Two coupled potential curves

(a) A particle on the line with two internal states has H = −d²/dx² + [[V₁, C], [C, V₂]] (ħ²/2m = 1), with V₁ = x² + 2x, V₂ = x² + 1 and C = 2x. Enclose its lowest energy E₀.
(b) As in (a), with V₂ = x² + 2.

Bounds are rounded outwards (lower ones down, upper ones up). Gaps and percentages come from the rounded numbers as printed.

(a) Each channel obeys −d²/dx² ≥ W′ − W² with a W of its own. So with Uᵢ = Vᵢ + Wᵢ′ − Wᵢ², H ≥ E if U₁ > E and (U₁ − E)(U₂ − E) ≥ C² everywhere.

Take W₁ = W₂ = x/2 + 3/4, and E = −2. Then
  U₁ − E = 3x²/4 + 5x/4 + 31/16 = (3/4)(x + 5/6)² + 17/12
  U₂ − E = 3x²/4 − 3x/4 + 47/16
  (U₁ − E)(U₂ − E) − C² = 9x⁴/16 + 3x³/8 − 41x²/32 + 71x/32 + 1457/256 = (x + 3/2)²[(9/16)(x − 7/6)² + 53/136] + (4/17)(x + 29/8)²
so E₀ ≥ −2.

Take W₁ = 2x/3 + 1 and W₂ = 2x/3 + 2/3, and E = −9/5. Then
  U₁ − E = 5x²/9 + 2x/3 + 22/15 = (5/9)(x + 3/5)² + 19/15
  U₂ − E = 5x²/9 − 8x/9 + 136/45
  (U₁ − E)(U₂ − E) − C² = 25x⁴/81 − 10x³/81 − 170x²/81 + 32x/45 + 2992/675 = (25/81)(x² − x/5 − 18/5)² + (1/9)(x + 6/5)² + 184/675
so E₀ ≥ −9/5 = −1.8.

Upper bound. Put exp(−a(x − bᵢ)²/2) in channel i, with overlap exp(−a(b₁ − b₂)²/4). For a = 1, b₁ = −3/2 and b₂ = −3/2, the channels' energies are 1/2 + 1/2 − 3/4 = 1/4 and 1/2 + 1/2 + 13/4 = 17/4, and their coupling is −3. So E₀ ≤ 9/4 − √(2² + 9) = 9/4 − √13 < −1.355.

So −1.800 ≤ E₀ ≤ −1.355, a gap of 45% of the height above the lower adiabatic curve's minimum (0.995). Numerically (uncertified) E₀ ≈ −1.3731. On the same scale the lower bounds −2.000 and −1.800 miss it by 63% and 43%, and the upper by 1.8%.

(b) Take W₁ = W₂ = 2x/3 + 5/6, and E = −5/3. Then
  U₁ − E = 5x²/9 + 8x/9 + 59/36 = (5/9)(x + 4/5)² + 77/60
  U₂ − E = 5x²/9 − 10x/9 + 131/36
  (U₁ − E)(U₂ − E) − C² = 25x⁴/81 − 10x³/81 − 37x²/18 + 229x/162 + 7729/1296 = (25/81)(x² − x/5 − 15/4)² + (20/81)(x + 77/40)² + 4591/6480
so E₀ ≥ −5/3 > −1.667.

Take W₁ = 2x/3 + 1 and W₂ = 2x/3 + 2/3, and E = −8/5. Then
  U₁ − E = 5x²/9 + 2x/3 + 19/15 = (5/9)(x + 3/5)² + 16/15
  U₂ − E = 5x²/9 − 8x/9 + 172/45
  (U₁ − E)(U₂ − E) − C² = 25x⁴/81 − 10x³/81 − 143x²/81 + 64x/45 + 3268/675 = (25/81)(x² − x/5 − 17/5)² + (26/81)(x + 203/130)² + 1723/3510
so E₀ ≥ −8/5 = −1.6.

For a = 1, b₁ = −5/3 and b₂ = −5/3, the channels' energies are 1/2 + 1/2 − 5/9 = 4/9 and 1/2 + 1/2 + 43/9 = 52/9, and their coupling is −10/3. So E₀ ≤ 28/9 − √((8/3)² + 100/9) = 28/9 − 2√41/3 < −1.157.

So −1.600 ≤ E₀ ≤ −1.157, a gap of 45% of the height above the lower adiabatic curve's minimum (0.983). Numerically (uncertified) E₀ ≈ −1.1804. On the same scale the lower bounds −1.667 and −1.600 miss it by 50% and 43%, and the upper by 2.4%.